Using the spin of an open shell in a 2-RDM bound: 7 electrons in 5 orbitals of Cu(CO)N⁻ with its Cu–C bond stretched to 3.85 Å

Cu(CO)N⁻, linear at the metal, with its Cu–C bond stretched from 1.75 to 3.85 Å. It lies along z. Bond lengths in Å: C–O 1.15. We keep 7 electrons in 5 localized ROHF/def2-SVP orbitals of the doublet, and freeze the other 44. Filled in the mean field: 1 = πy(C–O), 2 = sp(C), 3 = πx(C–O). Half filled: 4 = py(C) − py(O) + py(N). Empty: 5 = πx*(C–O).

H = Σ h_pq E_pq + ½ Σ (pq|rs)(E_pq E_rs − δ_qr E_ps), where E_pq = a_p†a_q + b_p†b_q, and a and b annihilate up and down electrons. Our bounds are for this finite model, defined by these rounded integrals, with h_pq = h_qp, (pq|rs) = (qp|rs) = (rs|pq) and all others zero. All energies are in millihartree.
h11 = −3181, h22 = −2643, h33 = −3164, h44 = −1879, h55 = −2663, h14 = 123, h35 = 138
(11|11) = 649, (11|22) = 353, (11|33) = 585, (11|44) = 350, (11|55) = 483, (22|22) = 600, (22|33) = 356, (22|44) = 361, (22|55) = 499, (33|33) = 633, (33|44) = 329, (33|55) = 515, (44|44) = 311, (44|55) = 360, (55|55) = 572
(12|12) = 15, (13|13) = 28, (14|14) = 76, (15|15) = 13, (23|23) = 16, (24|24) = 53, (25|25) = 74, (34|34) = 7, (35|35) = 133, (45|45) = 14
(11|14) = −97, (11|35) = −102, (22|14) = 69, (22|35) = 95, (33|14) = −78, (33|35) = −112, (44|14) = 12, (44|35) = 14, (55|14) = 5, (55|35) = 23
(12|24) = 26, (13|15) = −9, (13|34) = −6, (13|45) = 13, (14|35) = 81, (15|34) = 10, (15|45) = 3, (23|25) = 33, (34|45) = 3

How cheaply can we narrow the window on the energy E of the lowest doublet, and how much comes from its spin alone? The variational 2-RDM (two-electron reduced density matrix) lower bound, or bootstrap, is a semidefinite program. Its unknowns are the one- and two-body moments (expectation values), and it minimizes ⟨H⟩ under conditions that the true state meets. The moments that it finds, the minimizer, need not be those of any state. They can be taken real, and averaged over spin rotations and the changes of orbitals' signs that leave H unchanged. For an open shell, averaging over rotations makes the program smaller but the bound weaker. We start with the sum rules ⟨N⟩ = 7, ⟨E_pq N⟩ = 7⟨E_pq⟩ and ⟨S²⟩ = ¾, and with ⟨O†O⟩ ≥ 0 for every O that removes two electrons (the P condition), adds two (Q) or moves one (G). Our plan from the start is to take the state with Sz = S in place of the average over rotations. In the first step we compare that with some cheap conditions, and then we set a target for the gap. At each later step we try further conditions, going on to larger ones, up to a limit, if none gains much. We shortlist them by their results, and from that list keep the cheapest that meets the target, or else the cheapest that gains at least two thirds as much as the best.

For orbital 1, say, α1 = a1†a1, β1 = b1†b1, α1′ = 1 − α1, n1 = E11, m1 = 2 − n1, q1 = n1 − 1, S1 is its spin, and z1 and s1 project on zero and single occupation. A configuration lists the number of electrons in each orbital. The upper bound comes from a trial state, here the lowest doublet eigenvector, at −11002.959. Its main configurations, with their weights rounded down, are 22210 96.9%, 22012 1.3%, 12121 0.84%, 20212 0.57%, 22111 0.14%, 12022 0.06%. Numbers are computed in floating point unless they are called proved. Proved bounds are rounded outwards. Unproved energies and gains can be off by 1 in their last digit, as we round them so that they add up. Working uses the printed numbers, an expectation value given without working uses the unrounded moments, and a 0 may be a small number rounded.

Step 1. P, Q and G give −11004.160, which leaves a gap of 1.201. We show a few of the moments, rounded, in units of 10⁻⁴. We mostly pick ones that differ a lot from the trial state's, or that a test below depends on.
moment | meaning | trial state | minimizer
z2 | sp(C) empty | 59 | 65
S1·S3 | spin correlation of πy(C–O) and πx(C–O) | −13 | −37
S2·S3 | spin correlation of sp(C) and πx(C–O) | 0 | 2
S2·S4 | spin correlation of sp(C) and orbital 4 | 0 | 20
S4·S5 | spin correlation of orbital 4 and πx*(C–O) | 4 | −48
E52² | a pair from sp(C) to πx*(C–O) | −1497 | −1585
E51E43 | electrons from πy(C–O) to πx*(C–O) and from πx(C–O) to orbital 4 | 442 | 169
Against the trial state, the minimizer changes the terms of H that move no electrons by +1.79. Among the others, it saves most on moving two electrons from πy(C–O) and πx(C–O) to orbital 4 and πx*(C–O) (−1.05), then a pair from sp(C) to πx*(C–O) (−0.65), then a pair from πx(C–O) to πx*(C–O) (−0.41).

In this step we search separately for inequalities that involve the total spin, and reserve up to two numbered tests for them, even if other kinds of test promise more. To find the other numbered tests, we scan thousands of simple inequalities and equations at the minimizer, and pick a few that it breaks, favouring short ones with a large estimated gain.

(1) While sp(C) holds one electron, the other orbitals have spin 0 or 1, to make ½ in all. Then S2·S = ½(S² + S2² − (S − S2)²) is ¾ or −¼. So S2·S ≤ ¾ s2.
⟨S2·S⟩ = ⟨¾ s2 + S1·S2 + S2·S3 + S2·S4 + S2·S5⟩ = ¾(0) + (−1) + 2 + 20 + 0 = 21
⟨¾ s2 − S2·S⟩ = ¾(0) − 21 = −21, which is impossible. The trial state gives 0.

(2) W = S1·S2 − S2·S4 vanishes unless sp(C) has an unpaired electron. If only orbital 1 has one too, W ≥ −¾, and if only 4 has, W ≥ −¼. If both have, W is 0 in the quartet and ±½√3 in the doublets. So, rounding down, W ≥ −⅞ s2.
⟨⅞ s2 + S1·S2 − S2·S4⟩ = ⅞(0) + (−1) − 20 = −21, which is impossible. The trial state gives 0.

(3) X = β2′ + β4 − α2′ takes integer values, so X(X − 1) ≥ 0.
⟨½X(X − 1)⟩ = ⟨α2′ − α2′β2′ − α2′β4 + β2′β4⟩ = 65 − 65 − 50 + 37 = −13, which is impossible. The trial state gives 0.

Erdahl's T1 condition is ⟨O†O + OO†⟩ ≥ 0 for any sum O of products of three annihilators. The three-body terms cancel. T2 is like T1, but for products of a creator followed by two annihilators. Braces limit O to some orbitals. Three sets in braces give the orbitals for each of O's three factors. Doublet or quartet limits O to that spin. We can ask that a few orbitals have a positive reduced density matrix, with only the electron numbers and spins that the other orbitals can complete. Its higher moments are new unknowns, shared with any other condition on those orbitals.
A condition's cost is its number of Lagrange multipliers: one for an equation or inequality, and r(r + 1)/2 for each spin block with r rows, which makes 1000 for P, Q and G. Its least eigenvalue is that of its matrix at the current minimizer, in the moments' units, with a row for each distinct product of operators. Its gain is the rise in the bound when we add it and solve again. A density matrix has a row for each allowed state. Higher moments are chosen to make the least eigenvalue as large as possible, even where kept conditions share them.
Instead of averaging over rotations, we can take the member |ψ⟩ of the multiplet with Sz = S. Its up and down moments are then separate unknowns, the sum rules say that N↑ − 4, N↓ − 3 and S₊ = Σ a_p†b_p annihilate it, and each block has one change in Sz instead of one spin.
To search for good orbitals for a type of condition, we estimate the gains of many choices, solve with up to three of the most promising, and list the best. Other candidates may just take the orbitals of a numbered test. In all we solve with 12 conditions, and list 9.
condition | cost | least eigenvalue | gain
(1) alone | 1 | – | 0.044
density matrix of {2,4} | 14 | −9.8 | 0.074
(3) for every choice of orbitals | 20 | – | 0.072
quartet T2 on {2,3,5} | 45 | −7.5 | 0.141
(2) for every choice of orbitals | 60 | – | 0.098
density matrices of {2,3,5}, {2,4,5} and {3,4,5} | 210 | −10 | 0.816
T2 on {3,4,5}†{1,4}{1,3,4,5} | 786 | −53 | 0.259
all of T1 | 875 | −31 | 0.214
P, Q and G for Sz = S | 2795 | – | 0.899
Taking Sz = S gains most in this table, but we put a low cap on the others' cost. As planned, we take Sz = S from now on, and the gap falls to 0.302. We set a target of 0.03.

Step 2. The unit is now 10⁻⁵.
moment | meaning | trial state | minimizer
z2 | sp(C) empty | 588 | 621
m2q4 | holes in sp(C) times excess electrons in orbital 4 | 27 | 223
α1 − β1 | spin density of πy(C–O) | 923 | 999
α4 − β4 | spin density of orbital 4 | 99010 | 98895
E52² | a pair from sp(C) to πx*(C–O) | −14967 | −15477

The negative eigenvalues of the whole T1 matrix, over spin orbitals, add up to −268 in those units, with most weight on products of the orbitals 135 (27%), 355 (20%), 345 (15%) and 155 (14%). Those of T2 add up to −4187, led by 3†24 (9%), 2†13 (7%), 5†24 (6%) and 2†35 (5%).

(4) X = α2′ + β3′ − β2′ takes integer values, so X(X − 1) ≥ 0.
⟨½X(X − 1)⟩ = ⟨β2′ − α2′β2′ + α2′β3′ − β2′β3′⟩ = 624 − 621 + 28 − 44 = −13, which is impossible. The trial state gives 0.

(5) In a doublet, the spins of πx(C–O) and πx*(C–O) are correlated equally along every axis, since 3 S3z S5z − S3·S5 has spin 2, which can't couple ½ to ½.
⟨3 S3z S5z − S3·S5⟩ = ⟨−½ α3′α5 + ½ β3′α5 + ½ α3′β5 + a3†b5†b3a5 − ½ β3′β5⟩ = −½(2057) + ½(1528) + ½(1469) + 453 − ½(1879) = −16.5, which is impossible.

T2′ extends T2 by letting each of its two squares add its own single annihilators, on any of the same orbitals, to O. Spin-resolved P, Q and G count only the part of O|ψ⟩ whose spin equals its Sz = M ≥ 0. With O′ = [S₊, O] and O″ = [S₊, O′], its squared norm is ⟨O†O⟩ − ⟨O′†O′⟩/(2M + 2) + ⟨O″†O″⟩/(2(2M + 2)(2M + 3)). The quadrupole sum rules say that all two-body operators of spin 2 have zero expectation in a doublet.
We solve with 21 conditions, and list 12. From a long list like this one we also drop some at random, but never the best of all.
condition | cost | least eigenvalue | gain
(4) for every choice of orbitals | 20 | – | 0.013
density matrix of {2,3} | 21 | – | 0.014
quadrupole sum rules | 55 | – | 0.049
T2 on {2,3} | 116 | −15 | 0.014
density matrices of all pairs | 210 | – | 0.016
spin-resolved Q | 380 | 0 | 0.000
spin-resolved P | 380 | 48 | 0.000
T2 on {1,4,5}†{5}{3,4} | 384 | −29 | 0.036
density matrices of {1,2,4}, {1,3,4}, {1,4,5} and {2,3,5} | 400 | – | 0.120
T1 on {1,2,3,5} | 620 | −47 | 0.035
T2′ on {3,5}†{1,4}{3,5} | 1128 | −67 | 0.194
spin-resolved G | 1600 | −16 | 0.021
We keep T2′ on {3,5}†{1,4}{3,5}, and the gap falls to 0.108.

Step 3. The unit is now 10⁻⁶.
moment | meaning | trial state | minimizer
m1m2 | holes in πy(C–O) times holes in sp(C) | 268 | 1285
m2q4 | holes in sp(C) times excess electrons in orbital 4 | 268 | 1522
α1 − β1 | spin density of πy(C–O) | 9226 | 9667
α4 − β4 | spin density of orbital 4 | 990097 | 989378
E52² | a pair from sp(C) to πx*(C–O) | −149674 | −153201

The negative eigenvalues of T1 add up to −1362, led by 135 (28%), 155 (25%), 345 (18%) and 224 (14%). Those of T2 add up to −21179, led by 3†24 (12%), 2†13 (11%), 5†24 (7%) and 1†24 (6%).

(6) In a doublet, the spins of πy(C–O) and orbital 4 are correlated equally along every axis, since 3 S1z S4z − S1·S4 has spin 2, which can't couple ½ to ½.
⟨3 S1z S4z − S1·S4⟩ = ⟨−½ α1′α4 + ½ β1′α4 + ½ α1′β4 + a1†b4†b1a4 − ½ β1′β4⟩ = −½(247) + ½(9883) + ½(174) + 4 − ½(9871) = −26.5, which is impossible.

We solve with 14 conditions, and list 10.
condition | cost | least eigenvalue | gain
quadrupole sum rules | 55 | – | 0.010
T1 on {2,3,5} | 92 | −4.5 | 0.000
T2′ on {2,3} | 216 | −12 | 0.000
spin-resolved Q | 380 | 0 | 0.000
spin-resolved P | 380 | 414 | 0.000
density matrices of {1,2,4}, {1,3,4}, {1,4,5} and {2,3,5} | 400 | – | 0.090
T1 on {1,4}{2,5}{2,3,5} | 548 | −841 | 0.089
T2 on {2,3,5} | 1422 | −84 | 0.018
T2 on {2,5}†{1,3}{2,4,5} | 1488 | −342 | 0.065
spin-resolved G | 1600 | −5.1 | 0.001
The last addition has cut the gain of spin-resolved G from 0.021 to 0.001. We keep the density matrices of {1,2,4}, {1,3,4}, {1,4,5} and {2,3,5}, and the gap falls to 0.018.

That meets the target. All three spin-resolved conditions and the quadrupole sum rules, in place of our additions, would leave 0.251. Leaving out each addition in turn would lose 0.164 and 0.090. For comparison, P, Q and G for Sz = S would leave 0.115 with all of T1 at a cost of 2660, or 0.000 with all of T2′ at a cost of 36960.

For the conditions that we kept, the Lagrange multipliers write H as a constant plus terms with nonnegative expectation values (a sum-of-squares certificate, too long to print). Rounding them and the trial state, checking in exact arithmetic and rounding the result outwards proves −11002.978 ≤ E ≤ −11002.959.
Evaluating the certificate in the trial state shows where the remaining gap is, rounded so as to add up: 0.002 in Q, 0.001 in G and 0.015 in the density matrices of {1,2,4}, {1,3,4}, {1,4,5} and {2,3,5}. The other conditions have under 0.001 each.